Is there a gap in a qutrit chain with the move 01 ↔ 02?

Each site of an infinite chain has the states |0⟩, |1⟩, |2⟩, and H = Σhᵢ, where hᵢ acts on 2 consecutive sites as 3P₁ + P₂, with orthogonal projectors on
P₁: 3|01⟩ − |02⟩
P₂: the span of |10⟩, |11⟩, |21⟩
Bound Δ, the infimum of the positive spectrum over all finite defects and domain walls between zero-energy states.

All bounds are rounded outwards (lower ones down, upper ones up). The percentage width comes from the printed bounds.

The moves conserve the count N(1) + N(2). Up to period 3, the repeating patterns on which no term acts are 0 and 2.

Upper bounds. H maps a finite defect in such patterns only to other shapes and positions of it, and any positive level among these is at least Δ. A search of thousands of defects for low levels gave these examples:
- …000 222… and …000 1 222… form a closed class, which stays in place. On it 10H = [[3,−9], [−9,27]]. Here there is 1 zero mode, and the next level is 3.
- …222 1 222… cannot move. On it H = 1.
- …000 1 000… and …000 2 000… form a closed class, which stays in place. On it 10H = [[37,−9], [−9,3]]. Here the lowest level is (20 − √370)/10 ≤ 0.0764616.

On 3 sites, h₁+h₂ splits the strings on which it acts into connected classes:
001 002 (and 2 more with this spectrum): [[27,−9], [−9,3]]/10, eigenvalues 0, 3
010 020: [[37,−9], [−9,3]]/10, characteristic polynomial 10x² − 40x + 3, eigenvalues (20 − √370)/10, (20 + √370)/10
011 021 (and 1 more with this spectrum): [[37,−9], [−9,13]]/10, eigenvalues 1, 4
100 (and 4 more with this spectrum): 1
110 (and 3 more with this spectrum): 2

A short certificate, checked exactly, is M = {h₁,h₂} + ΣᵢΣ_P aᵢ(P) g(P) Pᵢ ≥ 0, where h = Σg(P) P:
projector | g | a₁, a₂ | g − Σa
P₁ | 3 | 2.93, 0.01 | 0.06
P₂ | 1 | 0.01, 0.93 | 0.06
The anticommutators have total weight 1 at distance 1, as in H², and farther terms commute and have products ≥ 0. So the translates of M add up to at most H² − 0.06H, and Δ ≥ 0.06. On each class of connected states on which a term acts, M is
001 002 (and 1 more with this spectrum): [[27,−9], [−9,3]]/1000, eigenvalues 0, 3/100
010 020: [[14241,−3537], [−3537,879]]/1000, eigenvalues 0.000494, 15.1
011 021: eigenvalues 93/100, 393/25
012 022: [[7911,−2637], [−2637,879]]/1000, eigenvalues 0, 879/100
100 (and 2 more with this spectrum): 1/100
101 102: [[5437,−1809], [−1809,613]]/1000, eigenvalues 1/100, 151/25
110 (and 3 more with this spectrum): 147/50
121 (and 1 more with this spectrum): 93/100

Lower bounds. Let εₘ be the least nonzero level of m consecutive terms with open ends. Terms more than 1 apart commute, so their products are ≥ 0, and ‖h‖ ≤ 3. Squaring the block and adding its translates, as Knabe did, then gives Δ ≥ (mεₘ − 3)/(m − 1), which no length below makes positive. More flexibly, a semidefinite program makes Σᵢⱼhᵢhⱼ/(m − |i − j|) − γΣhᵢ/m + Y⊗1 − 1⊗Y ≥ 0 on the block, where Y acts on the excited states of m − 1 terms, within each class of strings that they connect. Over all translates Y cancels and only distant products are missing, so H² ≥ γH and Δ ≥ γ.
m | largest matrix | εₘ ≥ | in the class of | unknowns in Y | γ | seconds
2 | 2 | 0.0764 | 010 | 4 | 0.0764615 | 0.05
3 | 4 | 0.0764 | 0010 | – | not run | 0.02
4 | 4 | 0.0764 | 00010 | – | not run | 0.06
5 | 8 | 0.0764 | 000010 | – | not run | 0.2
6 | 8 | 0.0764 | 0000010 | – | not run | 0.4

What mattered at m = 2. Each version of that inequality is limited by a worst block state (uncertified), whose products at distance 0, 1, … add up to about the best γ, in units of its energy. With Y = 0 it has 35, 65% of its energy on successive terms, whereas Y forces equal shares.
version | % of its energy in the leading parts of h | products by distance | γ
Y = 0 | P₂: 65, P₁: 35 | 1.709, −3.144 | none
full | P₂: 76, P₁: 24 | 1.4801, −1.4037 | 0.0764615

So 0.0764615 ≤ Δ ≤ 0.0764616, a width of under 0.001% of the upper bound.